Bounds along a uniform stretch of FLi¹⁰⁺

Two electrons move in the continuum around fixed nuclei: F and Li are a distance R apart. In atomic units Ĥ = h₁ + h₂ + 1/r₁₂ + 27/R, with h = −∇²/2 − 9/r_F − 3/r_Li, and the last term of Ĥ is the Coulomb energy among the centres. The point group is C∞v, of whose rotations about the z axis only multiples of 45° are used to sort the states. Enclose the lowest singlet and triplet at R = 0.3, 0.5 and 1.25, and the two-electron levels between those sizes.

Bounds are rounded outwards (lower ones down, upper ones up), with a²L rounded down and the tangents' coefficients up. Gaps come from the printed numbers.

Certified lower bounds on the lowest few levels of h are:

R | 1σ | 2σ | 1π | 3σ
0.3 | −50.708 | −20.731 | −16.321 | −14.756
0.5 | −46.566 | −19.716 | −14.982 | −13.657
1.25 | −42.908 | −13.670 | −12.448 | −12.004

The electrons' repulsion is positive, so filling those levels gives a lower bound, called bare. Bazley's bound restores part of the repulsion, by the Cauchy–Schwarz inequality 1/r₁₂ ≥ (Q r₁₂ Q)⁻¹ on a set Q of orbital pairs. Correlated Gaussians give the upper bound. If that lies below Bazley's bound ρ on the next level of the same symmetry (or a later one, if several are treated together), their residual, weighted by the inverse kinetic energy, gives a third lower bound (Temple and Lehmann). The lowest singlet has no node and so is totally symmetric, while for other spins the lower bounds are taken over every symmetry and Gaussians are tried in the likeliest. The leading configurations' weights are uncertified. These first tables omit the Coulomb energy among the centres, and give in brackets the gap to the upper bound as a share of the trial function's mean electron repulsion W.

R | lowest singlet found | W | bare | Bazley | ρ | best enclosure
0.3 | ¹Σ⁺ (1σ)² over 99% | 5.331 | −101.416 | −96.309 (7.1%) | −58.07 (above three levels) | [−95.932312, −95.932250] (0.0012%)
0.5 | ¹Σ⁺ (1σ)² over 99% | 5.289 | −93.132 | −88.078 (7.6%) | −63.92 | [−87.6739803, −87.6739215] (0.0011%)
1.25 | ¹Σ⁺ (1σ)² over 99% | 5.312 | −85.816 | −80.744 (7.7%) | −54.96 | [−80.3348819, −80.3348209] (0.0011%)

R | lowest triplet found | W | bare | Bazley | ρ | best enclosure
0.3 | ³Σ⁺ 1σ 2σ over 99% | 2.416 | −71.439 | −69.006 (1.3%) | −63.6 | [−68.975792, −68.974933] (0.036%)
0.5 | ³Σ⁺ 1σ 2σ over 99% | 2.021 | −66.282 | −64.241 (1.2%) | −58.4 | [−64.217427, −64.216950] (0.024%)
1.25 | ³Σ⁺ 1σ 2σ 96%, 1σ 4σ 3% | 1.394 | −56.578 | −55.073 (1.2%) | −53.14 | [−55.05874, −55.05657] (0.16%)

R | triplet − singlet with Bazley's bounds | with the best
0.3 | [26.926250, 27.334067] | [26.956458, 26.957379]
0.5 | [23.4329215, 23.861050] | [23.4564945, 23.4570303]
1.25 | [25.2618209, 25.68743] | [25.2760809, 25.2783119]

Scaling lengths by R turns R²Ĥ into a kinetic energy plus R times a fixed potential, so for the total energy R²E is concave. At each size a, adding the centres' unrounded energy gives totals L ≤ E ≤ U. Chords of a²L bound R²E from below, and the trial function, of kinetic energy T, gives the tangent a²T + a(U − T)R from above. U is raised by 0.0001, which covers the rounding of T for R ≥ a/2.

a | singlet [L, U] | T | a²L | tangent | halfway to the next size
0.3 | [−5.9324, −5.9321] | 76.1706 | −0.5340 | 6.8554 − 24.6308R | E(0.4) ∈ [−28.0, −18.7]
0.5 | [−33.6740, −33.6738] | 75.1588 | −8.4185 | 18.7897 − 54.4163R | E(0.875) ∈ [−66, −37]
1.25 | [−58.7349, −58.7347] | 75.5221 | −91.7733 | 118.0033 − 167.8210R | —

a | triplet [L, U] | T | a²L | tangent | halfway to the next size
0.3 | [21.0242, 21.0252] | 60.2236 | 1.8921 | 5.4202 − 11.7595R | E(0.4) ∈ [−2.1, 4.2]
0.5 | [−10.2175, −10.2168] | 54.1501 | −2.5544 | 13.5376 − 32.1834R | E(0.875) ∈ [−36, −19]
1.25 | [−33.4588, −33.4564] | 46.7038 | −52.2794 | 72.9747 − 100.2002R | —